A moment bootstrap for the spinless t–V model on the stub chain at n = 1/2

Spinless fermions move on an infinite one-dimensional lattice with sites A, B and C in each cell. Each cell's bonds, with the far end's cell offset in brackets, are of two types:
  α (backbone): A–B, B–A(1), with t = 1, V = 6
  β (stubs): A–C, with t = 0.7, V = 4.2
Coordination numbers are 3 for A, 2 for B, and 1 for C.

  H = Σ_bonds [−t T_ij + V q_i q_j],

with T_ij = c†_i c_j + h.c. and q_i = n_i − ½. There are n = 1/2 fermions per site, or 3/2 per cell, and e is the ground-state energy per site. Which families of operators raise the lower bound on e most?

Bounds on e are rounded outwards (lower ones down, upper ones up), and a tiny safety margin can shift even round values. Gaps and percentages come from the rounded bounds.

For any operators O_a, the matrix ⟨O_a† O_b⟩ is positive semidefinite. The expectation values (moments) of a ground state averaged over the symmetries of H, particle–hole included, obey this. So the least energy of all symmetric moments that do, and that have the given density, is a lower bound, which a sum of squares certifies. Sites are named by position, so B1 is site B of cell 1. The equations of motion
  [c(A1), H] = −[c(B0) + c(B1)] − 0.7 c(C1) + 6 [q(B0) + q(B1)] c(A1) + 4.2 q(C1) c(A1),
  [c(B0), H] = −[c(A0) + c(A1)] + 6 [q(A0) + q(A1)] c(B0),
  [c(C0), H] = −0.7 c(A0) + 4.2 q(A0) c(C0)
suggest which O to try.

Positive density matrices on single bonds, kept throughout, give e ≥ −2.25001. At that optimum the amplitudes g = ⟨c†_i c_j⟩ around site A have Σg² = 3 × 0.500² ≈ 0.750, above Pauli's limit ⟨n⟩(1 − ⟨n⟩) = 0.500 × 0.500 ≈ 0.250. Operators are taken from windows: those of radius 0 to 15, counted in bonds, around the sites A0 B0 A1 B1 A2 B2 A3 B3 hold 8, 14, 17, 20, …, 53 and 56 sites. Taking as O every c_i and c†_i in the largest window gives −1.85010. With windows of radius 0, 1, 2, 3, 5, 8, 12 and 15 this bound is −2.01886, −1.85084, −1.85038, −1.85021, −1.85012, −1.85010, −1.85010 and −1.85010.

Upper bounds come from trial states. Uncorrelated sites, filled at random, have energy 0. A Hartree–Fock state in a doubled cell (densities that differ by up to 0.98 on equivalent sites) gives e ≤ −1.13251. Matrix-product states of bond dimension 16 and 40 give e ≤ −0.95577 and −1.14335. Large domains of trial states with densities 1/3 and 2/3 give e ≤ −1.45642. A gap is the distance from a lower bound to −1.45642, relative to the energy 1.45642 gained over the uncorrelated sites.

Each round now tries every remaining family and keeps the best. One-site operators fill the window of radius 7, and the others that of radius 6, which has 28 bonds. Here a pair i, j is a bond; a triple i, j, k is any three connected sites; l is two bonds from i. Adjoints are included. The 6-site ρ is the density matrix of the sites A0 B0 A1 B1 C1 A2. A ground state also has ⟨[H, O]⟩ = 0, which is tried for number-conserving O of low degree whose equation needs no new moments. Each entry is the rise of the rounded lower bound, in percent of the distance 0.39368 from −1.85010 to the upper bound, and 0 stands for anything under 0.05.
family | new moments at first | round 1 | round 2 | round 3
{n_i, c†_i c_j} | 162 | 92.4 | 1.9 | 0.2
c_i c_j | 53 | 0 | 0 | 0
q_i c_j | 199 | 96.9 | 1.5 | 0.1
q_i q_j | 53 | 0 | 0 | 0
c†_i c_j c_k | 430 | 0 | 0.1 | 0
q_i q_j c_k | 525 | 92.6 | 1.5 | 0
c_i c_j c_k | 38 | 0 | 0 | 0
c†_i c_l | 167 | 0 | 0 | 0
q_i c_l | 298 | 0 | 0 | 0
6-site ρ | 131 | 97.2 | kept | kept
⟨[H, O]⟩ = 0 | 0 | no equations | 2.3 | kept
Once 6-site ρ is in, the gain from ⟨[H, O]⟩ = 0 grows from 0% to 2.3%. Most of what q_i c_j offered in round 1 is also supplied by 6-site ρ. Most of what q_i q_j c_k offered in round 1 is also supplied by 6-site ρ.

In the ladder each row adds to those above it. The last columns are some uncertified means at one optimum. Sums and limits use their unrounded values.
added | moments | largest matrix | seconds for this solve alone | lower bound | gap | T_ij on α | q_i q_j on α | T_ij on β | q_i q_j on β | Σg² | Pauli's limit
bonds only | 4 | 2 | <0.1 | −2.25001 | 54% | 1.000 | −0.250 | 1.000 | −0.250 | 0.750 | 0.250
c_i | 40 | 56 | <0.1 | −1.85010 | 27% | 0.563 | −0.250 | 0.534 | −0.250 | 0.230 | 0.250
6-site ρ | 171 | 56 | <0.1 | −1.46743 | 0.76% | 0.266 | −0.228 | 0.247 | −0.230 | 0.051 | 0.250
⟨[H, O]⟩ = 0 | 171 | 56 | 0.1 | −1.45842 | 0.14% | 0.230 | −0.230 | 0.230 | −0.236 | 0.040 | 0.250
{n_i, c†_i c_j} | 318 | 89 | 0.3 | −1.45764 | 0.084% | 0.233 | −0.230 | 0.226 | −0.235 | 0.040 | 0.250

From the bound −1.45764 after round 3, leaving out 6-site ρ costs 0.02884; ⟨[H, O]⟩ = 0 costs 0.00215; {n_i, c†_i c_j} costs 0.00078; c_i costs 0.00010.

Result: −1.45764 ≤ e ≤ −1.45642, a gap of 0.084%. The best single-domain mean-field energy found, −1.13251, is too high by 0.32391 to 0.32513.